Stretching zero-point energy of 2,5-dihydro-1H-germole

Consider the 8 bonds to hydrogen of 2,5-dihydro-1H-germole (SMILES C1=C[CH2][GeH2][CH2]1), leaving out all other motion: 1 and 2 are Ge–H (1.545 Å, a = 1.46 Å⁻¹); 3, 4, 5 and 6 are C–H (1.104 Å, a = 1.96 Å⁻¹); 7 and 8 are C–H (1.097 Å, a = 1.93 Å⁻¹). With Δrᵢ a bond's extension and aᵢ its Morse parameter, let xᵢ = aᵢΔrᵢ ∈ ℝ, pᵢ = −i∂/∂xᵢ and yᵢ = 1 − exp(−xᵢ). Wilson's kinetic matrix and B3LYP/def2-SVP force constants, rounded and without couplings under 0.4%, give symmetric matrices g and f. In cm⁻¹, H = p·gp + y·fy, with

p·gp = 36.1(p₁² + p₂²) + 69.7(p₃² + p₄² + p₅² + p₆²) + 67.5(p₇² + p₈²) − 0.31p₁p₂ − 3(p₃p₄ + p₅p₆),
y·fy = 31000(y₁² + y₂²) + 33900(y₃² + y₄² + y₅² + y₆²) + 36800(y₇² + y₈²) + 610(y₃y₄ + y₅y₆).

Bound its lowest eigenvalue E. All claims are about this model, not about experiment.

Bounds, including any figure marked "at least", are rounded outwards (lower ones down, upper ones up); within lower bounds, ε and d·η/2 are rounded up, and the bonds' energies down. The percentages below come from the printed numbers.

Uncoupled, each bond would be a Morse oscillator with energy √(gᵢᵢfᵢᵢ) − gᵢᵢ/4, in all 2·1048.85023 + 4·1519.72496 + 2·1559.19606 = 11294.99242. Since |2gᵢⱼpᵢpⱼ| ≤ ε(gᵢᵢpᵢ² + gⱼⱼpⱼ²) for ε = |gᵢⱼ|/√(gᵢᵢgⱼⱼ), and likewise for f, paying for the cross terms leaves the shares (0.995, 0.995, 0.978, 0.978, 0.978, 0.978, 1, 1) of the gᵢᵢ and (1, 1, 0.991, 0.991, 0.991, 0.991, 1, 1) of the fᵢᵢ. So E ≥ 2·1046.24 + 4·1496.24 + 2·1559.19 = 11195.82, and with one quantum in bond 1 the next level is at least 13234.44.

Completing a square with any vector field F(x) gives p·gp ≥ div F − F·g⁻¹F. Take F = N(y − η) for a matrix N with diagonal d, so that div F = Σdᵢ(1 − yᵢ), and put η = f⁻¹d/2. What remains is a quadratic form, and

E ≥ tr N − d·η/2 whenever f − Nᵀg⁻¹N ⪰ 0.

For N = diag(1055.6, 1055.6, 1527.3, 1527.3, 1527.3, 1527.3, 1576, 1576) that matrix has the pivots 133, 0.202, 418, 3.97, 418, 3.97, 3.32, 3.32, and E ≥ 11372.4 − 119.92. The choice N = √(gf) makes the matrix vanish. Its trace is half the sum of the harmonic frequencies 2111.2, 2120.3, 3054.7, 3054.7, 3093.2, 3093.2, 3152.1, 3152.1, which before their rounding is at least 11415.7716. It has d = (1057.87, 1057.87, 1536.97, 1536.97, 1536.97, 1536.97, 1576.07, 1576.07) and η = (0.0171, 0.0171, 0.0225, 0.0225, 0.0225, 0.0225, 0.0214, 0.0214), whose unrounded values give d·η/2 ≤ 120.8624.

From above, take the product of exp(−bᵢ(1 − mᵢ)xᵢ + bᵢyᵢ), with b = (29.3, 29.3, 22.05, 22.05, 22.05, 22.05, 23.35, 23.35) and means ⟨y⟩ = m = (0.0171, 0.0171, 0.0225, 0.0225, 0.0225, 0.0225, 0.0214, 0.0214). Its energy is 5586.649 (kinetic) + 5587.865 (variances) + 121.100 (m·fm). Ritz's method multiplies it by polynomials in y. Each distance below is to the best opposite bound, 11294.914814 or 11294.914815, relative to the anharmonic correction 120.8624.

method | bound | distance | time
N diagonal | ≥ 11252.48 | 35% | 30 ms
N on bonds that meet (14 entries) | ≥ 11294.9092 | 0.0046% | 20 ms
N full (64 entries) | ≥ 11294.9092 | 0.0046% | 10 ms
degree 0 (1 function) | ≤ 11295.62 | 0.58% | 40 ms
degree 2 (45 functions) | ≤ 11294.926 | 0.0093% | 50 ms
degree 4 (495 functions) | ≤ 11294.914825 | 9.1×10⁻⁶% | 70 ms
degree 6 (3003 functions) | ≤ 11294.914815 | 8.3×10⁻⁷% | 100 ms

Temple's inequality, with the variance 0.0008296 at degree 6 and the next level's bound 13234.44, gives E ≥ 11294.914814. That beats the full N. So 11294.914814 ≤ E ≤ 11294.914815 for 2,5-dihydro-1H-germole, and the uncoupled value is too high by at least 0.077.

Forcing some entries of N to zero, and maximizing its trace again, shows what the 5 kinds of pair with the largest |NᵢⱼNⱼᵢ| are worth; the loss is the fall in the lower bound. Couplings are relative to the geometric mean of the diagonal, and the correlation of the y's is the Ritz state's.

pairs | bonds | in g | in f | correlation | loss
(3,4) (5,6) | C–H, C–H | −0.022 | 0.009 | −0.015 | 38
(1,2) | Ge–H, Ge–H | −0.004 | 0 | −0.002 | 4.5
(1,3) (1,5) (2,4) (2,6) | Ge–H, C–H | 0 | 0 | 0.000 | <0.3
(1,4) (1,6) (2,3) (2,5) | Ge–H, C–H | 0 | 0 | 0.000 | <0.3
(1,7) (1,8) (2,7) (2,8) | Ge–H, C–H | 0 | 0 | 0.000 | <0.3

For other masses, recalculate the full N, and the Ritz value at degree 6 with b and m adapted to the new g. A deuteron on bond 1 makes g₁₁ = 18.29 and 10994.470 ≤ E ≤ 10994.477. A deuteron on bond 3 makes g₃₃ = 37.6 and 10894.582 ≤ E ≤ 10894.589. A deuteron on bond 7 makes g₇₇ = 36.37 and 10883.520 ≤ E ≤ 10883.526. In this model deuterium therefore prefers bond 7 (C–H), by at least 11 cm⁻¹.

Gaps and ratios use the printed bounds unless stated. Intermediate decimals and uncertified values are each rounded from full precision. The final lower bound is from Temple's inequality.